Closed-walk bounds for the Γ-matrix Kitaev model on the square-hexagon-dodecagon lattice with the short diagonals of its hexagons, K = (1, 1, 1, 1)

Spins 3/2, each with five anticommuting Hermitian matrices Γ that square to 1, sit on the infinite square-hexagon-dodecagon lattice with the short diagonals of its hexagons. Its 2D cell has twelve sites (A1 to A12), and A12(0,1) is A12 shifted by (0,1) cells. Each cell's 30 bonds form four symmetry classes:
class 1, K₁ = 1: A1–A7, A2–A5, A3–A4, A6–A11, A8–A12, A9–A10 (making dimers)
class 2, K₂ = 1: A1–A12(0,1), A2–A6, A3–A9(1,0), A4–A10(1,0), A5–A11, A7–A8(0,1) (making dimers)
class 3, K₃ = 1: A1–A2, A3–A7, A4–A5, A6–A9, A8–A11, A10–A12 (making dimers)
class 4, K₄ = 1: A1–A3, A1–A5, A2–A4, A2–A7, A3–A5, A4–A7, A6–A8, A6–A10, A8–A10, A9–A11, A9–A12, A11–A12 (short diagonals, making triangles)
A site uses a different Γ for each of its bonds in H = Σ K ΓᵢΓⱼ. Bound the ground-state energy per site, e, without assuming a flux sector.

Bounds are rounded outwards (lower ones down, upper ones up), and any percentage after “over” down. Gaps come from the printed bounds.

Kitaev's mapping turns H into free Majorana fermions with conserved bond signs uᵢⱼ = −uⱼᵢ = ±1. For the best signs, e = −⟨|ε|⟩/2, averaged over the eigenvalues ε of Mᵢⱼ = iKuᵢⱼ. Row sums show |ε| ≤ 5. The moments μₙ = ⟨εⁿ⟩ count closed walks, and odd loops cancel against their reverses. Let w₁, w₂, w₃, w₄, w₅ be the mean product of iu around these loops, from −1 (π flux) to 1:
w₁: A1–A5–A3–A7, twelve squares a cell
w₂: A1–A2–A4–A5, six squares a cell
w₃: A1–A5–A2–A7, six squares a cell
w₄: A1–A5–A4–A7, six squares a cell
w₅: A2–A5–A11–A6, three squares a cell
With ΣK² = 5 at A1,
  μ₂ = 5
  μ₄ = 45 + 8w₁ + 4w₂ + 4w₃ + 4w₄ + 2w₅
  μ₆ = 477 + 180w₁ + 90w₂ + 90w₃ + 96w₄ + 48w₅ + 74v
where −1 ≤ v ≤ 1 averages the 74 further loops a cell that 6 steps can trace.

Cauchy–Schwarz gives e ≥ −√μ₂/2 ≥ −1.1181. An even polynomial that touches t = |ε| from above at 2 and 5/2 uses more:
  10100 + 6141t² − 408t⁴ + 16t⁶ − 14580t = (t − 2)²(2t − 5)²(101 + 36t + 4t²) ≥ 0.
Averaging gives 14580⟨|ε|⟩ ≤ 30077 − 384w₁ − 192w₂ − 192w₃ − 96w₄ − 48w₅ + 1184v, which is at most 32173, at w₁ = −1, w₂ = −1, w₃ = −1, w₄ = −1, w₅ = −1 and v = 1. So e ≥ −32173/29160 > −1.1034.

For a trial sector, take u = 1 along each bond as listed, but −1 on A2–A5, A9–A10, A3–A7, A6–A10, A9–A11 and A11–A12, repeated in every cell. Then w₁ = −1, w₂ = −1, w₃ = −1, w₄ = 1 and w₅ = −1, and this sector has μ₄ = 31 and μ₆ = 215. Hölder's inequality gives e ≤ −√(μ₂³/μ₄)/2 ≤ −1.0040, and polynomials under |ε| of degree 8 and 60 give −1.0666 and −1.0791. An uncertified band sum is −1.0792.

Any even polynomial above |ε| on [0, 5] bounds e from below once every loop is given its worst flux. A linear program picks one of each degree, and Sturm's theorem checks it. The last two columns describe the uncertified optimum, and like the gap they use the loop relations.
degree | loop types | e ≥ | with loop relations | relative gap to −1.0791 | touches at t | w₁, w₂, w₃, w₄
2 | 0 | −1.1181 | −1.1181 | 3.6% | 2.2 | –
4 | 5 | −1.1181 | −1.1050 | 2.4% | 2.2, 5.0 | −1, −1, −1, 1
6 | 16 | −1.0986 | −1.0817 | 0.24% | 1.6, 2.7 | −1, −1, −1, 1
8 | 53 | −1.0986 | −1.0811 | 0.19% | 1.6, 2.7, 5.0 | −1, −1, −1, 1
10 | 237 | −1.0986 | −1.0795 | 0.037% | 1.4, 2.5, 3.0 | −1.00, −1.00, −1.00, 1
Loops of types 1 and 2 merge into one of type 4, whose sign is their product. That relation requires −w₁ − w₂ − w₄ ≤ 1. Without the relations, the optimum at degree 4 has w₁ = −1, w₂ = −1 and w₄ = −1, which makes the left side 3.

The best lower bound is the table's entry for degree 10 with loop relations, from a separate polynomial that isn't printed. So −1.0795 ≤ e ≤ −1.0791. At degree 10 with the loop relations, w₁ ≥ −0.98 would force e ≥ −1.0790, so over 99% of those squares have π flux; and w₂ ≥ −0.97 would force e ≥ −1.0789, so over 98% of those squares have π flux; and w₃ ≥ −0.97 would force e ≥ −1.0789, so over 98% of those squares have π flux. Only w₁, w₂ and w₃ were tested in this way.